Diamagnetism and the Landau bound combined

(a) A particle in the plane has H = Π² + V, where Π = p − A and ħ = 2m = 1. The field curl A is B = 4r² + 1, and V = r. Enclose its lowest energy E₀ over all angular momenta.
(b) As in (a), with B = 4r² + 4.
(c) As in (a), with B = 4r² + 8.

Bounds are rounded outwards (lower ones down, upper ones up). Gaps and percentages come from the rounded numbers as printed.

(a) As [Π₁, Π₂] = iB, Π² − B is a square. By the diamagnetic inequality also Π² ≥ div W − W² for any radial field W, with div W = W′ + W/r. Mixing them in shares θ and 1 − θ gives H ≥ U = V + θB + (1 − θ)(div W − W²).

θ = 1 has U = 4r² + r + 1, and so E₀ ≥ 1.

θ = 0 with W = 1 has
  U = r + (1/r − 1) = r − 1 + 1/r
  r(U − 1) = r² − 2r + 1 = (r − 1)² ≥ 0
so E₀ ≥ 1.

θ = 1/2 with W = 2r + 1/4 has
  U = r + (1/2)(4r² + 1) + (1/2)(−4r² − r + 63/16 + 1/(4r)) = r/2 + 79/32 + 1/(8r)
  r(U − 95/32) = r²/2 − r/2 + 1/8 = (1/2)(r − 1/2)² ≥ 0
so E₀ ≥ 95/32 > 2.96.

Upper bound. Take A azimuthal, of size r³ + r/2. Radial states see the potential r⁶ + r⁴ + r²/4 + r. The state ψ = e^(−a²r²/2) has ⟨rⁿ⁺²⟩/⟨rⁿ⟩ = (n + 2)/(2a²) and ⟨r⟩ = √π/(2a), and kinetic energy a². So ⟨H⟩ = a² + 6/a⁶ + 2/a⁴ + 1/(4a²) + √π/(2a), which has a minimum near a = 1.55, and a = 3/2 gives E₀ ≤ 9/4 + 128/243 + 32/81 + 1/9 + √π/3 = 3191/972 + √π/3 < 3.88.

So 2.96 ≤ E₀ ≤ 3.88, a gap of 29% of ⟨Π²⟩ (3.18). Numerically (uncertified) E₀ ≈ 3.779. On the same scale the lower bounds 1.00, 1.00 and 2.96 miss it by 87%, 87% and 26%, and the upper by 3.2%.

(b) θ = 1 has U = 4r² + r + 4, and so E₀ ≥ 4.

θ = 0 with W = 1 has
  U = r + (1/r − 1) = r − 1 + 1/r
  r(U − 1) = r² − 2r + 1 = (r − 1)² ≥ 0
so E₀ ≥ 1.

θ = 3/4 with W = 10r/3 + 1/3 has
  U = r + (3/4)(4r² + 4) + (1/4)(−100r²/9 − 20r/9 + 59/9 + 1/(3r)) = 2r²/9 + 4r/9 + 167/36 + 1/(12r)
  r(U − 485/96) = 2r³/9 + 4r²/9 − 119r/288 + 1/12 = (r − 3/8)²(2r/9 + 16/27) + r²/54 ≥ 0
so E₀ ≥ 485/96 > 5.052.

Upper bound. Take A azimuthal, of size r³ + 2r. Radial states see the potential r⁶ + 4r⁴ + 4r² + r. The state ψ = e^(−a²r²/2) has ⟨rⁿ⁺²⟩/⟨rⁿ⟩ = (n + 2)/(2a²) and ⟨r⟩ = √π/(2a), and kinetic energy a². So ⟨H⟩ = a² + 6/a⁶ + 8/a⁴ + 4/a² + √π/(2a), which has a minimum near a = 1.83, and a = 9/5 gives E₀ ≤ 81/25 + 31250/177147 + 5000/6561 + 100/81 + 5√π/18 < 5.906.

So 5.052 ≤ E₀ ≤ 5.906, a gap of 16% of ⟨Π²⟩ (5.37). Numerically (uncertified) E₀ ≈ 5.8657. On the same scale the lower bounds 4.000, 1.000 and 5.052 miss it by 35%, 91% and 15%, and the upper by 0.75%.

(c) θ = 1 has U = 4r² + r + 8, and so E₀ ≥ 8.

θ = 0 with W = 1 has
  U = r + (1/r − 1) = r − 1 + 1/r
  r(U − 1) = r² − 2r + 1 = (r − 1)² ≥ 0
so E₀ ≥ 1.

θ = 9/10 with W = 6r + 1/2 has
  U = r + (9/10)(4r² + 8) + (1/10)(−36r² − 6r + 47/4 + 1/(2r)) = 2r/5 + 67/8 + 1/(20r)
  r(U − 69/8) = 2r²/5 − r/4 + 1/20 = (2/5)(r − 5/16)² + 7/640 ≥ 0
so E₀ ≥ 69/8 = 8.625.

Upper bound. Take A azimuthal, of size r³ + 4r. Radial states see the potential r⁶ + 8r⁴ + 16r² + r. The state ψ = e^(−a²r²/2) has ⟨rⁿ⁺²⟩/⟨rⁿ⟩ = (n + 2)/(2a²) and ⟨r⟩ = √π/(2a), and kinetic energy a². So ⟨H⟩ = a² + 6/a⁶ + 16/a⁴ + 16/a² + √π/(2a), which has a minimum near a = 2.22, and a = 9/4 gives E₀ ≤ 81/16 + 8192/177147 + 4096/6561 + 256/81 + 2√π/9 < 9.288.

So 8.625 ≤ E₀ ≤ 9.288, a gap of 7.5% of ⟨Π²⟩ (8.87). Numerically (uncertified) E₀ ≈ 9.2705. On the same scale the lower bounds 8.000, 1.000 and 8.625 miss it by 14%, 93% and 7.3%, and the upper by 0.20%.